Power iteration with two-sided bounds for the three-state quantum Potts model on a tetrahedron

The bonds ⟨ij⟩ are 1–2, 1–3, 1–4, 2–3, 2–4, 3–4. Each site has one of three colours. A bond with equal colours has energy J, and each change of one site's colour has amplitude −h. Enclose the lowest eigenvalue E₀ for
  (a) J = 2; h = 1
  (b) J = −1; h = 3
  (c) J = 3; h = 1
  (d) J = −2; h = 3

Bounds are rounded outwards (lower ones down, upper ones up). Percentages come from the rounded numbers as printed.

(a) No off-diagonal element is positive, so by Perron–Frobenius some ground state is nonnegative and has every symmetry. Up to the site permutations (1 2 3 4) and (1 2), and renaming the colours, the amplitudes (with their weights) are ψ₁ on AAAA (3), ψ₂ on AAAB (24), ψ₃ on AABB (18), ψ₄ on AABC (36). The weight w counts the configurations that share an amplitude. H is symmetric for the squared norm Σ wψ², and ⟨H⟩ = Σ wψ(Hψ)/Σ wψ². On the amplitudes, H acts as
  (Hψ)₁ = 12ψ₁ − 8ψ₂
  (Hψ)₂ = −ψ₁ + 5ψ₂ − 3ψ₃ − 3ψ₄
  (Hψ)₃ = −4ψ₂ + 4ψ₃ − 4ψ₄
  (Hψ)₄ = −2ψ₂ − 2ψ₃ − 2ψ₄

For any positive ψ, E₀ lies between the least and the greatest ratio Hψ/ψ (Collatz–Wielandt), taken entry by entry. A well-chosen constant minus H amplifies the ground state. Apply 9 − H repeatedly, removing common factors. Each row gives valid bounds, rounded outwards, with the first entry that sets each, and the best are kept:
ψ | Hψ | least ratio | greatest ratio
(1, 1, 1, 1) | (4, −2, −4, −6) | −6.0000 (ψ₄) | 4.0000 (ψ₁)
(5, 11, 13, 15) | (−28, −34, −52, −78) | −5.6000 (ψ₁) | −3.0909 (ψ₂)
(73, 133, 169, 213) | (−188, −554, −708, −1030) | −4.8357 (ψ₄) | −2.5753 (ψ₁)
The last ψ has ⟨H⟩ = −11861316/2587905 ≤ −4.5833.

Hence −4.8357 ≤ E₀ ≤ −4.5833, a gap of 3.8% of the trial energy's depth below the best unsymmetrized configuration (at 2). Numerically (uncertified) E₀ ≈ −4.5986, so the lower bound has 94% of the slack.

(b) Now
  (Hψ)₁ = −6ψ₁ − 24ψ₂
  (Hψ)₂ = −3ψ₁ − 6ψ₂ − 9ψ₃ − 9ψ₄
  (Hψ)₃ = −12ψ₂ − 2ψ₃ − 12ψ₄
  (Hψ)₄ = −6ψ₂ − 6ψ₃ − 13ψ₄

Apply −6 − H repeatedly:
ψ | Hψ | least ratio | greatest ratio
(1, 1, 1, 1) | (−30, −27, −26, −25) | −30.0000 (ψ₁) | −25.0000 (ψ₄)
(24, 21, 20, 19) | (−648, −549, −520, −493) | −27.0000 (ψ₁) | −25.9473 (ψ₄)
(504, 423, 400, 379) | (−13176, −11061, −10424, −9865) | −26.1490 (ψ₂) | −26.0290 (ψ₄)
The last ψ has ⟨H⟩ = −341864244/13107420 ≤ −26.0817.

Hence −26.1490 ≤ E₀ ≤ −26.0817, a gap of 0.34% of the trial energy's depth below the best unsymmetrized configuration (at −6). Numerically E₀ ≈ −26.0819, so the lower bound has over 99% of the slack.

(c) Now
  (Hψ)₁ = 18ψ₁ − 8ψ₂
  (Hψ)₂ = −ψ₁ + 8ψ₂ − 3ψ₃ − 3ψ₄
  (Hψ)₃ = −4ψ₂ + 6ψ₃ − 4ψ₄
  (Hψ)₄ = −2ψ₂ − 2ψ₃ − ψ₄

Apply 14 − H repeatedly:
ψ | Hψ | least ratio | greatest ratio
(1, 1, 1, 1) | (10, 1, −2, −5) | −5.0000 (ψ₄) | 10.0000 (ψ₁)
(4, 13, 16, 19) | (−32, −5, −32, −77) | −8.0000 (ψ₁) | −0.3846 (ψ₂)
(88, 187, 256, 343) | (88, −389, −584, −1229) | −3.5831 (ψ₄) | 1.0000 (ψ₁)
The last ψ has ⟨H⟩ = −19589364/6277500 ≤ −3.1205.

Hence −3.5831 ≤ E₀ ≤ −3.1205, a gap of 7.6% of the trial energy's depth below the best unsymmetrized configuration (at 3). Numerically E₀ ≈ −3.1755, so the lower bound has 88% of the slack.

(d) Now
  (Hψ)₁ = −12ψ₁ − 24ψ₂
  (Hψ)₂ = −3ψ₁ − 9ψ₂ − 9ψ₃ − 9ψ₄
  (Hψ)₃ = −12ψ₂ − 4ψ₃ − 12ψ₄
  (Hψ)₄ = −6ψ₂ − 6ψ₃ − 14ψ₄

Apply −9 − H repeatedly:
ψ | Hψ | least ratio | greatest ratio
(1, 1, 1, 1) | (−36, −30, −28, −26) | −36.0000 (ψ₁) | −26.0000 (ψ₄)
(27, 21, 19, 17) | (−828, −594, −532, −478) | −30.6667 (ψ₁) | −28.0000 (ψ₃)
(585, 405, 361, 325) | (−16740, −11574, −10204, −9146) | −28.6154 (ψ₁) | −28.1415 (ψ₄)
The last ψ has ⟨H⟩ = −315191772/11111553 ≤ −28.3661.

Hence −28.6154 ≤ E₀ ≤ −28.3661, a gap of 1.5% of the trial energy's depth below the best unsymmetrized configuration (at −12). Numerically E₀ ≈ −28.3685, so the lower bound has over 99% of the slack.